Ground state of 17 particles with the logarithmic repulsion −ln r on a cone

17 identical classical particles lie on the cone z = 4ρ, ρ ≤ 1 (ρ is the distance from the z axis). Each of the 136 pairs adds v = −ln r, with r the straight-line distance. Enclose the lowest energy E₀ over all configurations.

Bounds are rounded outwards (lower ones down, upper ones up). Gaps come from the printed bounds.

The tangent in r² at r = 3.1 gives v ≥ −0.63141 − 0.05203r² (rounded outwards). All points lie in a ball of squared radius 289/64, so Σ_pairs r² ≤ 83521/64, and E₀ ≥ −153.8. A regular 17-gon at ρ = 1 has the distances 0.367, 0.722, 1.053, 1.347, 1.596, 1.79, 1.924, 1.991. Unrounded, they give v = 1.00, 0.325, −0.0515, −0.298, −0.468, −0.582, −0.654, −0.689, so E₀ ≤ −24.0.

The best of 600 numerical descents (point group Cs), with its particles grouped by place on the meridian, and with distances and energies from the unrounded positions:
particles | ρ | z | azimuths φ (°) | nearest r | Σv within
2 | 0 to 0.03 | 0 to 0.12 | 18 334 | 0.119 | 2.128
1 | 0.092 | 0.368 | 198 | 0.28 | 0
1 | 0.188 | 0.754 | 18 | 0.476 | 0
1 | 0.289 | 1.154 | 198 | 0.623 | 0
2 | 0.487 | 1.948 | 97 299 | 0.956 | 0.045
10 | 1 | 4 | 0 36 72 108 144 180 216 252 288 324 | 0.61 to 0.62 | −11.513
Pairs between rows add −81.637. The total, verified and rounded up, gives E₀ ≤ −90.97.

Let K(x, x′) = Σ_m K_m(s, s′) cos m(φ − φ′), s being the place on the meridian. If each K_m is a positive semidefinite form in a few functions of s, then Σ_ij K, with i = j included, is a sum of squares. Subtracting it and sharing the one-body terms among the pairs gives E₀ ≥ 136 min [v − 2K(x, x′) + W(x) + W(x′)] with W = −K(x, x)/16. With functions adapted to the trial configuration above, a semidefinite program picks K at sampled positions, and the minimum is then bounded rigorously on small cells that cover all positions. Its dual, the relaxed optimum, is a pair distribution that no configuration need have. The table gives its (uncertified) particle count and mean z in zones cut midway between the rows above. Gaps are relative to 17a|v′(a)| = 17.0, with a = 0.618 the median nearest distance.
functions for m = 0, 1, … | relaxed optimum | lower bound | gap | seconds
5 2 1 | 3.8 at ≈0, 0.01 at 0.29, 0.92 at 0.68, 1.5 at 1.31, 1.02 at 2.35, 9.75 at 3.92 | −101.4 | 61% | 4.4
7 4 2 1 | 2.97 at ≈0, 0.45 at 0.41, 1.54 at 0.83, 0.57 at 1.41, 1.75 at 2.13, 9.72 at 3.96 | −95.57 | 27% | 4.4
10 7 4 3 1 1 | 2.46 at ≈0, 0.54 at 0.37, 1.41 at 0.66, 0.87 at 1.36, 2.04 at 2.02, 9.68 at 3.97 | −92.78 | 11% | 5.7
13 10 8 6 4 3 2 1 | 1.94 at 0.02, 1.34 at 0.35, 0.78 at 0.84, 1.16 at 1.18, 2.11 at 2.05, 9.67 at 3.99 | −91.68 | 4.2% | 9.8
13 12 12 11 9 8 6 4 3 2 1 1 | 1.93 at 0.02, 1.33 at 0.34, 1.01 at 0.85, 1.01 at 1.25, 2.05 at 2.06, 9.67 at 3.99 | −91.65 | 4.0% | 19

A harmonic costs nothing on a thin ring where its own sum vanishes. On the trial's largest row, the unrounded angles give Σ_ij cos m(φ − φ′) = 0.0003, 0.0003, 1×10⁻⁶, 3×10⁻⁸, 4×10⁻⁹, 2×10⁻⁷, 1×10⁻⁵, 0.005, 0.02, 99.93, 0.03 for m = 1 to 11. Of the best kernel's gap of 0.68 (with shares from unrounded values), 23% is the trial's Σ_ij K, led by m = 0 (22%). Passing from sampled positions to whole cells loses 37%, and the rest is pairs above the minimum.

The number n of particles with z < 3 is 7 in the trial and 7.33 in the best kernel's relaxed optimum. Once n is fixed, pairs with two, one or no particles there can have separate minima. For n = 7 a new kernel gives 21 × (−0.72458) + 70 × (−0.6634) + 45 × (−0.66143) ≥ −91.42. One more kernel is made for n = 0 to 6 together and one for n = 8 to 17 together (48 s in all), and each n takes the best bound from any kernel, the earlier ones included:
n | E, at least
0 to 4 | −88.59
5 | −89.46
6 | −90.54
7 | −91.42
8 | −91.23
9 | −90.45
10 to 17 | −89.56
Bounds above −90.97 rule out all but n = 7 and 8 for a ground state. In all, −91.42 ≤ E₀ ≤ −90.97, a gap of 2.6% against the tangent's 370%.